Casimir bounds for Mn₁₁ as an 11-site fragment of the face-centred cubic lattice

Sites 1, 2, 3, 5, 6, 10 are Mn⁴⁺ (s = 3/2); sites 4, 7, 8, 9, 11 are Mn³⁺ (s = 2). H = Σ J Sᵢ·Sⱼ over 18 bonds (model values, cm⁻¹):
J = 60 on 2–4, 3–4, 6–7, 7–10
J = 30 on 1–2, 1–3, 2–3, 5–6, 5–10, 6–10
J = −8 on 4–7, 4–8, 4–9, 7–8, 7–11, 8–9, 8–11, 9–11
Bound E₀, the lowest of its 1.3×10⁷ energies, by splitting H into solvable pieces.

Bounds are rounded outwards (lower ones down, upper ones up). Gaps, the slack and its shares come from the printed numbers.

If H is a sum of pieces, E₀ is at least the sum of their lowest eigenvalues. S(A) sums the spins on the sites A, so S(A)² = Σ s(s+1) + 2Σ Sᵢ·Sⱼ. Two such spins of sizes a and b, coupled to c (written a ⊗ b → c), have S(A)·S(B) = [c(c+1) − a(a+1) − b(b+1)]/2. Images are under the 8 symmetries generated by (6 10), (2 3) and (1 5)(2 6)(3 10)(4 7)(9 11).

Minimizing each bond, E₀ ≥ −6×30×(3/2)×(3/2 + 1) − 4×60×(3/2)×(2 + 1) − 8×8×2×2 = −2011. That would need S₂·S(1,3,4) = −2×3.75 − 4.5 = −12, below its minimum −9.

A star is a site with some of its neighbours. A linear program shares the couplings among stars:
  15 S₂·S(1,3,4) ≥ −15×(3/2)×(5 + 1) = −135; likewise S₃·S(1,2,4), S₆·S(5,7,10) and S₁₀·S(5,6,7)
  15 S₂·S(1,4) ≥ −15×(3/2)×(7/2 + 1) = −101.25; likewise S₃·S(1,4), S₆·S(5,7) and S₁₀·S(5,7)
  30 S₄·S(2,3) ≥ −30×2×(3 + 1) = −240; likewise S₇·S(6,10)
  −8 S₄·S₇ ≥ −8×2×2 = −32
  −8 S₄·S₈ ≥ −8×2×2 = −32; likewise S₇·S₈
  −8 S₄·S₉ ≥ −8×2×2 = −32; likewise S₇·S₁₁
  −8 S₈·S₉ ≥ −8×2×2 = −32; likewise S₈·S₁₁
  −8 S₉·S₁₁ ≥ −8×2×2 = −32
Pairs in several pieces get their full J: 2×15 = 30 on 1–2, 2–3; 30 + 2×15 = 60 on 2–4 (and pairs equivalent by symmetry). So E₀ ≥ −4×135 − 4×101.25 − 2×240 − 32 − 2×32 − 2×32 − 2×32 − 32 = −1681. No weights do better: ⟨Sᵢ·Sⱼ⟩ = −2.75 on 1–2, 1–3, 5–6, 5–10; −2.25 on 2–3, 6–10; −4 on 2–4, 3–4, 6–7, 7–10; 4 on 4–7, 4–8, 4–9, 7–8, 7–11, 8–9, 8–11, 9–11 obeys all such inequalities at this energy. But it makes S(2,3,4)² = 13.5 + 2×(−2.25 − 2×4) = −7, below its minimum 0.

Adding triangles:
  30 S₂·S(1,4) ≥ −30×(3/2)×(7/2 + 1) = −202.5; likewise S₃·S(1,4), S₆·S(5,7) and S₁₀·S(5,7)
  15 S(2,3,4)² ≥ 0; likewise S(6,7,10)²
  −8 S₄·S₇ ≥ −8×2×2 = −32
  −8 S₄·S₈ ≥ −8×2×2 = −32; likewise S₇·S₈
  −8 S₄·S₉ ≥ −8×2×2 = −32; likewise S₇·S₁₁
  −8 S₈·S₉ ≥ −8×2×2 = −32; likewise S₈·S₁₁
  −8 S₉·S₁₁ ≥ −8×2×2 = −32
Pairs in several pieces get their full J: 2×30 = 60 on 2–4 (and pairs equivalent by symmetry). Subtract the squares' s(s+1) terms, 60×3.75 + 30×6 = 405. So E₀ ≥ −4×202.5 − 32 − 2×32 − 2×32 − 2×32 − 32 − 405 = −1471. Bicliques such as S(4,11)·S(7,8,9) gain nothing.

S(A)², S(B)² and S(A)·S(B) commute, so mixed pieces are solvable too, bonded or not:
  30 S(1,4)·S(2,3) + 15 S(2,3)² is least at 7/2 ⊗ 3 → 1/2: 30×(−13.5) + 15×12 = −225 [2 images]
  30 S₄·S(2,3) ≥ −30×2×(3 + 1) = −240; likewise S₇·S(6,10)
  −8 S₄·S₇ ≥ −8×2×2 = −32
  −8 S₄·S₈ ≥ −8×2×2 = −32; likewise S₇·S₈
  −8 S₄·S₉ ≥ −8×2×2 = −32; likewise S₇·S₁₁
  −8 S₈·S₉ ≥ −8×2×2 = −32; likewise S₈·S₁₁
  −8 S₉·S₁₁ ≥ −8×2×2 = −32
Pairs in several pieces get their full J: 2×30 = 60 on 2–4 (and pairs equivalent by symmetry). Subtract the squares' s(s+1) terms, 60×3.75 = 225. So E₀ ≥ −2×225 − 2×240 − 32 − 2×32 − 2×32 − 2×32 − 32 − 225 = −1411.

Any state's mean energy bounds E₀ from above. A collinear state with 2, 3, 6, 10 down frustrates 2–3, 6–10 and gives −4×180 − 4×67.5 − 8×32 + 2×67.5 = −1111. In a coupled state Sᵢ acts as gᵢS(A) (projection theorem), with g = 1 at first. Joining A to B adds the energy K times the product S(A)·S(B), where K = Σ J gᵢgⱼ over the bonds between them:
  Align S(1,4) to 7/2: g = 3/7 for s = 3/2 and 4/7 for s = 2.
  Align S(2,3) to 3: g = 1/2, inner bonds 30×2.25 = 67.5.
  Align S(5,7) to 7/2: g = 3/7 for s = 3/2 and 4/7 for s = 2.
  Align S(6,10) to 3: g = 1/2, inner bonds 30×2.25 = 67.5.
  Align S(8,9,11) to 6: g = 1/3, inner bonds −3×8×4 = −96.
  S(5,7) with S(6,10), 7/2 ⊗ 3 → 1/2: product (0.75 − 15.75 − 12)/2 = −13.5, K = 2×30×(3/7)×(1/2) + 2×60×(1/2)×(4/7) = 330/7, energy −4455/7; g scales by (15.75 − 13.5)/0.75 = 3 and −2.
  S(1,4) with S(2,3), 7/2 ⊗ 3 → 1/2: product (0.75 − 15.75 − 12)/2 = −13.5, K = 2×30×(3/7)×(1/2) + 2×60×(1/2)×(4/7) = 330/7, energy −4455/7; g scales by (15.75 − 13.5)/0.75 = 3 and −2.
  S(1,2,3,4) with S(5,6,7,10), 1/2 ⊗ 1/2 → 1: product (2 − 0.75 − 0.75)/2 = 0.25, K = −8×(12/7)×(12/7) = −1152/49, energy −288/49; g scales by 1/2 and 1/2.
  S(1…7,10) with S(8,9,11), 1 ⊗ 6 → 7: product (56 − 2 − 42)/2 = 6, K = −4×8×(1/3)×(6/7) = −64/7, energy −384/7.
So E₀ ≤ 2×67.5 − 96 − 2×4455/7 − 288/49 − 384/7 = −63435/49, with S = 7.

method | certified E₀ | relative gap to −1334.1
18 bonds | ≥ −2011.0 | 51%
+ 89 stars | ≥ −1681.0 | 26%
+ 8 triangles | ≥ −1471.0 | 10%
+ 9 bicliques | ≥ −1471.0 | 10%
12 pieces as above | ≥ −1411.0 | 5.8%
SDP, ⟨O†O⟩ ≥ 0 for O linear in the spins (21 moments, <0.1 s) | ≥ −1747.5 | 31%
SDP, O quadratic (442 moments, 0.5 s) | ≥ −1337.2 | 0.23%
collinear | ≤ −1111.0 | 17%
coupled | ≤ −1294.5 | 3.0%
matrix-product state (80 multiplets kept, S = 7, 4 s) | ≤ −1334.1 | 0

Uncertified ⟨Sᵢ·Sⱼ⟩, averaged over images, in the matrix-product state (coupled state in brackets): −2.79 (−2.89) on 1–2, 2.25 (2.25) on 2–3, −3.82 (−3.86) on 2–4, 2.54 (0.73) on 4–7, 3.18 (1.71) on 4–8, 3.16 (1.71) on 4–9, 3.99 (4.00) on 8–9, 3.98 (4.00) on 9–11. The last split's slack, −1334.1 + 1411 = 76.9, divides among its pieces by how far their means in that state (from unrounded correlations) exceed their minima:
piece | mean | minimum | share with images
30 S₄·S(2,3) | −229.1 | −240 | 28%
30 S(1,4)·S(2,3) + 15 S(2,3)² | −216.7 | −225 | 22%
−8 S₄·S₉ | −25.3 | −32 | 17%
−8 S₄·S₈ | −25.4 | −32 | 17%
−8 S₄·S₇ | −20.3 | −32 | 15%
−8 S₈·S₉ | −31.93 | −32 | <0.5%
−8 S₉·S₁₁ | −31.87 | −32 | <0.5%
Rounding makes the shares total 99%.